Free energy of the Blume–Emery–Griffiths model on the square lattice with two types of bond

The infinite square lattice has a site at each integer (x,y). Sites that differ by (1,0) share a bond of type 1, and those that differ by (0,1) share a bond of type 2. Each site has a spin σ = +1, 0 or −1. The Boltzmann weight has a factor (5/2)^(σᵢσⱼ) for each bond of type 1, 5^(σᵢσⱼ) for each bond of type 2 and (1/3)^(σᵢ²σⱼ²) for each bond. Bound κ = lim Z^(1/N), where Z sums these weights on a rectangle of N sites with free boundaries. The free energy per site is −kT ln κ.

Bounds are rounded outwards (lower ones down, upper ones up). Gaps and percentages come from the printed numbers.

Let λₙ and μₙ be the growth factors of Z per row on an open strip and on a cylinder, with rows of n sites along x. Building Z column by column instead uses a matrix S that is symmetric, because the weights are mirror symmetric. Rayleigh's principle for S, with half of a strip as trial vector, gives κ^(n−m) ≥ λₙ/λₘ for odd m < n, and tr Sⁿ gives κⁿ ≤ μₙ for even n (Calkin–Wilf).

Each growth factor is the top eigenvalue of a transfer matrix T. Rows equivalent under spatial symmetry or exchanging + with − form one class. Entry (i, j) sums the weights of all rows of class j that can follow one of class i.

Strip of 1, on +, 0: 15T = [26 15; 30 15], so λ₁ = (41 + √1921)/30 ≈ 2.8276.
Strip of 2, on ++, +0, +−, 00: 3375T = [7825 11700 100 3375; 4875 12600 780 3375; 625 11700 1252 3375; 5625 13500 900 3375] maps (14, 13, 10, 14) to (309900, 287100, 220620, 310500), so 220620/10 ≤ 3375λ₂ ≤ 310500/14. Numerically, λ₂ ≈ 6.5520.
Cylinder of 2, joined both ways round, on ++, +0, +−, 00: 101250T = [195625 351000 400 101250; 121875 378000 3120 101250; 15625 351000 5008 101250; 140625 405000 3600 101250] maps (14, 13, 10, 14) to (8723250, 8068950, 6249330, 8687250), so 8687250/14 ≤ 101250μ₂ ≤ 6249330/10. Numerically, μ₂ ≈ 6.1357.

Each eigenvalue lies between a Rayleigh quotient and the largest ratio (Tv)ᵢ/vᵢ of a positive vector (Collatz–Wielandt), and what follows uses those enclosures unrounded, or the exact values. The table takes the best m, and gives the least gap so far in ln κ over the estimated entropy, Δ ≈ 0.82 per site.
n | m | κ ≥ | κ ≤ | gap/Δ | time
2 | 1 | 2.3171 | 2.4771 | 8.1% | <0.01 s
3 | 1 | 2.3407 | – | 6.9% | <0.01 s
4 | 3 | 2.3595 | 2.3723 | 0.66% | <0.01 s
5 | 3 | 2.3598 | – | 0.64% | <0.01 s
6 | 5 | 2.3601 | 2.3628 | 0.14% | 0.01 s
7 | 5 | 2.3601 | – | 0.14% | <0.01 s
8 | 7 | 2.36012 | 2.36082 | 0.036% | 0.1 s
9 | 7 | 2.36012 | – | 0.036% | 0.09 s
10 | 9 | 2.36012 | 2.36033 | 0.011% | 1 s
11 | 9 | 2.36012 | – | 0.011% | 1 s
12 | 11 | 2.360123 | 2.360188 | 0.0034% | 10 s

Parity matters here: λ₃/λ₂ = 2.3647 exceeds κ. Strips and cylinders with rows along y give 2.3601 ≤ κ ≤ 2.3629 up to n = 8.

Altogether 0.858713 ≤ ln κ ≤ 0.858742. Averaging each interaction independently, like Pauling, gives κ ≈ 3 × 104/135 × 127/135 = 2.1742, whose logarithm lies 10% of Δ below the lower bound.